Randomly cut springs in a harmonic square tube: the zero-point energy

Atoms of mass 1 on the infinite square tube (four legs, joined by a ring of rungs at every step) have one displacement x each. A site has 2 leg bonds and 2 rung bonds. A bond costs ½K(x_i − x_j)², with K = 1 (leg) and 1 (rung), and each site has a tether x². Independently, with probability 1/2, each leg bond is removed.
Bound the quantum ground-state energy per atom, e, with ħ = 1.

Bounds and ranges, including those in percent, are rounded outwards (lower ends down, upper ends up). Gaps and other percentages come from the printed bounds.

Let ξ = 1 or 0 be the factor on a leg bond's stiffness, so that ξ_k = ⟨ξᵏ⟩ = 1/2 for every k ≥ 1. With D the force-constant matrix in mass-weighted coordinates, e = ½ tr √D per atom. This is 1.205990 to 1.205991 if every ξ = 1, and 0.982962 to 0.982963 if every ξ = 0. It is jointly concave in the ξ's and, as a trace norm, jointly convex in their square roots. By Jensen's inequality, the uniform crystal with ξ = 1/2 gives e ≤ 1.1029, and that with ξ = 1/4 = ⟨√ξ⟩² gives e ≥ 1.0456. Raising one ξ lowers D^(−1/2), and with it the slope of e in any other, so e is also concave in the probability. Two pure domains thus give e ≥ 1/2 × 1.205990 + 1/2 × 0.982962 ≥ 1.0944.

At most μ₀ = 1 mode per atom can have ω > 0. The moments μ_k = tr Dᵏ per atom are sums over closed walks on the springs. Staying on one has the weight K(1/m_i + 1/m_j), and stepping to another at the same atom ±K/m (a tether is a spring with one end fixed). Using one leg bond j times brings a factor ξ_j:
μ₁ = 4 + 2ξ₁ = 5
μ₂ = 18 + 16ξ₁ + 4ξ₂ + 2ξ₁² = 57/2
μ₃ = 88 + 108ξ₁ + 48ξ₂ + 24ξ₁² + 8ξ₃ + 12ξ₁ξ₂ = 179
μ₄ = 456 + 704ξ₁ + 416ξ₂ + 232ξ₁² + 128ξ₃ + 192ξ₁ξ₂ + 16ξ₄ + 32ξ₁ξ₃ + 18ξ₂² + 4ξ₁²ξ₂ = 1207

Now 2e sums ω over the modes, and μ_k sums ω²ᵏ. By Hölder's inequality, e ≤ ½√(μ₀μ₁) ≤ 1.1181 and e ≥ ½√(μ₁³/μ₂) ≥ 1.0471. Polynomials that are nonnegative for ω ≥ 0 and have no odd power beyond ω, summed over the modes, do better:
(ω − 2)²(ω − 2.5)²(ω² + 9ω + 25.25) = ω⁶ − 25.5ω⁴ + 383.8125ω² − 911.25ω + 631.25 ≥ 0, so 1822.5e ≤ 631.25μ₀ + 383.8125μ₁ − 25.5μ₂ + μ₃, or e ≤ 1.0988.
ω(ω − 2)²(ω − 3)²(31ω³ + 310ω² + 1111ω + 1500) = 31ω⁸ − 842ω⁶ + 8623ω⁴ − 50004ω² + 54000ω ≥ 0, so 108000e ≥ 50004μ₁ − 8623μ₂ + 842μ₃ − 31μ₄, or e ≥ 1.0885.

Such polynomials with n double roots need the moments up to μ_2n, and the best roots are Gauss nodes. The moments are exact, from an expansion in the fluctuations of ξ with the listed number of terms.
n | μ_2n/μ_(2n−1) | terms | e ≥ | e ≤ | gap/upper bound | seconds from n − 1 to n
2 | 6.74 | 47 | 1.0912 | 1.0985 | 0.66% | 0.003
3 | 7.40 | 201 | 1.09648 | 1.09742 | 0.086% | 0.004
4 | 7.82 | 797 | 1.097238 | 1.097332 | 0.0086% | 0.006
5 | 8.11 | 3017 | 1.097314 | 1.097326 | 0.0011% | 0.02
6 | 8.31 | 11075 | 1.097323 | 1.097326 | 0.00027% | 0.06
In all, 1.097323 ≤ e ≤ 1.097326.

The random mixture lies 0.260% to 0.261% above two pure domains. At other probabilities, with n = 9:
probability | μ₁ | μ₂ | e ≥ | e ≤ | excess over domains
0.1 | 5.8 | 37.62 | 1.184696 | 1.184697 | 0.085% to 0.086%
0.25 | 5.5 | 34.125 | 1.152346 | 1.152347 | 0.183% to 0.184%
0.75 | 4.5 | 23.125 | 1.040883 | 1.040884 | 0.208% to 0.209%
0.9 | 4.2 | 20.02 | 1.006313 | 1.006314 | 0.104% to 0.105%